Onsager's bound for 30 ions in an anisotropic harmonic trap

30 classical point ions move in three dimensions, each of charge q = 1. A pair at distance r has the energy qq′/r, and the trap gives each particle (x² + 4y² + 16z²)/2. Enclose the lowest energy E₀.

Bounds are rounded outwards (lower ones down, upper ones up), and the balanced spring constants down. Gaps come from the printed bounds.

Onsager's idea is to smear each charge over a ball of radius a. By Newton's theorem that can only lower the repulsions, and it adds the self-energy 3q²/(5a). The result is a charged fluid, whose energy is convex in its density, so it can't lie below the fluid's equilibrium.

The fluid. A uniform ellipsoid with charge Q = 30 cancels the trap if its semi-axes have the product 3Q/21 = 30/7 and its depolarizing factors are 1/21, 4/21 and 16/21. The semi-axes X, Y, Z = 4.84336, 1.82635, 0.4845 balance spring constants of 0.99999, 3.99998, 15.99994, just below the true ones, which keeps the bound valid. Its energy is 0.9Q² R_F(X², Y², Z²) = 810 × 0.450624 ≈ 365.005, with Carlson's elliptic integral.

Smearing also raises a particle's trap energy by (21/10)qa². The two costs are least at a³ = (1/7)q, when the ball has the fluid's density, and then total 0.9q²/a. So a = 0.5228, and with the unrounded a each particle costs 1.72164. Subtracting 51.649 gives E₀ ≥ 313.35.

The best of 300 numerical descents gives 313.35 ≤ E₀ ≤ 314.89. Smearing adds 1.640 to each of its second moments Σqx², which the table compares with the fluid's.
axis | fluid's edge | farthest particle | fluid's moment | crystal's | smeared crystal's
x | 4.84 | 4.07 | 140.7 | 138.0 | 139.6
y | 1.83 | 1.21 | 20.01 | 17.97 | 19.61
z | 0.48 | 0.00 | 1.408 | 0 | 1.640

Overlapping balls account for 6.2% of the gap (uncertified, from unrounded values): 65 pairs within 1.05, the closest at 0.80. The rest is the smeared crystal's energy above the fluid's. Relative to the correlation energy, 50.12, by which the crystal undercuts the 365.005 of the fluid, the gap is 3.1%. Other shapes, each at its best size, do no better:
smearing | lower bound | gap
hollow spheres | 310.77 | 8.2%
Gaussian clouds | 311.60 | 6.6%

By the virial theorem the trap holds a third of E₀, so in any ground state its energy is between 104.45 and 104.97.